Testing the largest local energy for a sech-type well on the line

A particle on the line has H = −d²/dx² + V with V = −36 sech²x + 16 sech⁴x − 4 sech⁶x (ħ²/2m = 1). E₀ is its lowest energy. The ground state has no node, so work among even states. Put y = sech²x ∈ (0, 1], so that y′ = −2y tanh x, tanh²x = 1 − y and V = −36y + 16y² − 4y³. Let φ > 0 have −φ′/φ = W, where W = (4 + 2y) tanh x. Prove or refute the claim E₀ ≤ sup Hφ/φ.

Bounds are rounded outwards (lower ones down, upper ones up). Gaps and percentages come from the rounded numbers as printed.

The local energy is U = Hφ/φ = V + W′ − W². Here
  W′ = 6y² and W² = 16 − 12y² − 4y³
  U = −16 − 36y + 34y²
  −16 − U = 36y − 34y² = y(36 − 34y) ≥ 0
so sup U ≤ −16. As W → 4 as x → ∞, φ is normalizable and its energy is an average of U, and the claim is true.

The other half of Barta's inequality, E₀ ≥ inf U, holds for any other W too, and needs no decay. With W = a tanh x, U = −a² + (a² + a − 36)y + 16y² − 4y³, and inf U is largest near a = 3.67. For W = (11/3) tanh x,
  W′ = 11y/3 and W² = 121/9 − 121y/9
  U = −121/9 − 170y/9 + 16y² − 4y³
  U + 245/12 = 251/36 − 170y/9 + 16y² − 4y³ = (y − 7/8)²(9 − 4y) + (47/576 − 11y/144) ≥ 0
so E₀ ≥ −245/12 > −20.4167.

Upper bound. The state ψ = (sech x)^a has ⟨yⁿ⁺¹⟩/⟨yⁿ⟩ = 2(a + n)/(2a + 2n + 1), and kinetic energy a²/(2a + 1). So ⟨H⟩ = a²/(2a + 1) − 72a/(2a + 1) + 64a(a + 1)/((2a + 1)(2a + 3)) − 32a(a + 1)(a + 2)/((2a + 1)(2a + 3)(2a + 5)), which has a minimum near a = 3.90, and a = 4 gives E₀ ≤ 16/9 − 32 + 1280/99 − 1280/429 = −26096/1287 < −20.2766.

So −20.4167 ≤ E₀ ≤ −20.2766, a gap of 3.8% of the zero-point energy (3.72). Numerically (uncertified) E₀ ≈ −20.27961. On the same scale the lower bound misses it by 3.7%, and the upper bounds −16.0000 and −20.2766 by 115% and 0.081%.